Bounds on the magnetization curve of the spin-1/2 Heisenberg antiferromagnet on a planar tiling (4³; 4⁴; 4⁶), J = (1, 1, 1/4)

Spins 1/2 sit on an infinite planar tiling with the polygons (4³; 4⁴; 4⁶) around its vertices. Its 2D cell has twelve sites (A, B1 to B6, C1 to C3, D1, D2), and D2(1,−1) is D2 shifted by (1,−1) cells. Each cell's 24 bonds form three symmetry classes:
class 1, J₁ = 1: B1–D1, B2–D1, B3–D1, B4–D2, B5–D2(1,−1), B6–D2 (making three-arm stars)
class 2, J₂ = 1: B1–C1, B1–C2, B2–C1, B2–C3, B3–C2, B3–C3, B4–C1, B4–C2(−1,1), B5–C2, B5–C3(0,−1), B6–C1, B6–C3(−1,0) (making a connected net)
class 3, J₃ = 1/4: A–B1, A–B2(0,−1), A–B3(−1,0), A–B4(0,−1), A–B5, A–B6 (making six-arm stars)
H = Σ J Sᵢ·Sⱼ − h Σ Sᶻᵢ counts each bond once, with ħ = 1. Bound the ground-state energy per site e at every h ≥ 0, and the field h* at which all spins become polarized.

Decimal bounds and ranges are rounded outwards (lower ends down, upper ends up). Gaps and the trial energy's size come from the rounded bounds.

Let c₁, c₂, c₃ be the mean of ⟨S·S⟩ over each class, and m that of ⟨Sᶻ⟩, which by site letter is m = (1/12)m(A) + (1/2)m(B) + (1/4)m(C) + (1/6)m(D). Then e = (1/2)c₁ + c₂ + (1/8)c₃ − hm. A piece with total spin T has Tᶻ ≤ T, so any rising line under its levels, plotted against T, is an operator inequality in Tᶻ. Averaged over the piece's symmetry copies, it holds for these means in any state. S₁, S₂, … are a piece's spins as listed, and a sum of spins shares its letter with its quantum number.

The bond B1–D1 has levels −3/4, 1/4 at T = 0, 1, so c₁ ≥ max[−3/4, m(B) + m(D) − 3/4].
The bond B1–C1 likewise gives c₂ ≥ max[−3/4, m(B) + m(C) − 3/4].
The bond A–B1 likewise gives c₃ ≥ max[−3/4, m(A) + m(B) − 3/4].
(a) On the four-arm star {C1, B1, B2, B4, B6}, K = S₂+S₃+S₄+S₅ and T = S₁+K give S₁·K = (1/2)T(T+1) − (1/2)K(K+1) − 3/8. Its lowest level for each T is −1, −3/2, 1 at T = 1/2, 3/2, 5/2, and Tᶻ averages to 4m(B) + m(C). So
  4c₂ ≥ max[−3/2, 10m(B) + (5/2)m(C) − 21/4].
(b) On the square {B1, B2, C1, D1} (opposite corners first), K = S₁+S₂, L = S₃+S₄ and T = K+L give K·L = (1/2)T(T+1) − (1/2)L(L+1) − (1/2)K(K+1). Its lowest level for each T is −2, −1, 1 at T = 0, 1, 2, and Tᶻ averages to 2m(B) + m(C) + m(D). So
  2c₁ + 2c₂ ≥ max[−2, 2m(B) + m(C) + m(D) − 2, 4m(B) + 2m(C) + 2m(D) − 3].
(c) On the three-arm star {D1, B1, B2, B3}, K = S₂+S₃+S₄ and T = S₁+K give S₁·K = (1/2)T(T+1) − (1/2)K(K+1) − 3/8. Its lowest level for each T is −3/4, −5/4, 3/4 at T = 0, 1, 2, and Tᶻ averages to 3m(B) + m(D). So
  3c₁ ≥ max[−5/4, 6m(B) + 2m(D) − 13/4].

Minimizing e under these, with c₁ ≤ 1/4, c₂ ≤ 1/4, c₃ ≤ 1/4, |m(A)| ≤ 1/2, |m(B)| ≤ 1/2, |m(C)| ≤ 1/2 and |m(D)| ≤ 1/2, gives a broken line:
h | optimal c₁, c₂, c₃ | optimal m(A), m(B), m(C), m(D) | e ≥
0 to 3/2 | −5/12, −3/8, −3/4 | −3/8, 3/8, 0, −1/3 | −65/96 − (29/288)h
3/2 to 3 | −1/8, −3/8, 1/8 | 1/2, 3/8, 0, 1/4 | −27/64 − (13/48)h
3 to 15/4 | 1/8, −3/8, 1/8 | 1/2, 3/8, 0, 1/2 | −19/64 − (5/16)h
above 15/4 | 1/4, 1/4, 1/4 | 1/2, 1/2, 1/2, 1/2 | 13/32 − (1/2)h
As e is concave in h, and its slope is at least −1/2, only the corners need proof, each by a positive combination of the inequalities:
  h = 0: e = (1/8)c₃ + c₂ + (1/2)c₁ ≥ −3/32 − 3/8 − 5/24 = −65/96
  h = 3/2: e = (1/8)(c₂ − m(B) − m(C)) + (1/8)(c₃ − m(A) − m(B)) + (3/8)c₂ + (1/4)(2c₁ + 2c₂ − 2m(B) − m(C) − m(D)) ≥ −3/32 − 3/32 − 9/64 − 1/2 = −53/64
  h = 3: e = (1/8)(−m(A)) + (1/2)(c₁ − m(B) − m(D)) + (17/24)(c₂ − m(B) − m(C)) + (1/8)(c₃ − m(A) − m(B)) + (9/40)c₂ + (1/120)(8c₂ − 20m(B) − 5m(C)) ≥ −1/16 − 3/8 − 17/32 − 3/32 − 27/320 − 7/80 = −79/64
  h = 15/4: e = (3/16)(−m(A)) + (1/8)(−m(D)) + (1/2)(c₁ − m(B) − m(D)) + (5/6)(c₂ − m(B) − m(C)) + (1/8)(c₃ − m(A) − m(B)) + (1/48)(8c₂ − 20m(B) − 5m(C)) ≥ −3/32 − 1/16 − 3/8 − 5/8 − 3/32 − 7/32 = −47/32

Trial states give upper bounds. In the cone state the spins have azimuth 0° at A, 180° at B1, 180° at B2, 180° at B3, 180° at B4, 180° at B5, 180° at B6, 0° at C1, 0° at C2, 0° at C3, 0° at D1, 0° at D2 in every cell, and one polar angle θ. So e ≤ −(13/32) sin²θ + (13/32) cos²θ − (1/2)h cos θ, which is least at cos θ = (4/13)h, up to 1.
State 1 has all spins up: c₁ = 1/4, c₂ = 1/4, c₃ = 1/4 and m = 1/2, so e ≤ 13/32 − (1/2)h.

The pieces are added one at a time below. Gaps are relative to 0.406, the size of the trial energy at h = 0. The last column is what the inequalities allow once e is at most the trial energy, before that is rounded.
h | e ≥ from bonds | with (a) | with (b) | with (c) | e ≤ | gap | m over its saturated value
0 | −1.219 | −0.844 | −0.782 | −0.678 | −0.406 (cone) | 67% | ≤ 0.56
1 | −1.219 | −0.938 | −0.813 | −0.778 | −0.483 (cone) | 73% | ≤ 0.72
2 | −1.261 | −1.068 | −0.964 | −0.964 | −0.713 (cone) | 62% | 0.03 to 0.87
3 | −1.344 | −1.235 | −1.235 | −1.235 | −1.098 (cone) | 34% | 0.36 to 0.99

Above h = 15/4 the lower bound equals the polarized state's energy, so h* ≤ 15/4. The cone is lower than that state up to h = 13/4. Small tilts εu, with u = 1, −5, −5, −5, −5, −5, −5, 7, 7, 7, 4, 4 on A, B1, B2, B3, B4, B5, B6, C1, C2, C3, D1, D2, do better. As Σ(uᵢ − uⱼ)² is 486, 1728 and 216 by class, they change a cell's energy by ε²/2 times hΣSᵢuᵢ² − ΣJSᵢSⱼ(uᵢ − uⱼ)² = 165h − 567, which is negative for h < 189/55. So 3.436 ≤ h* ≤ 3.750.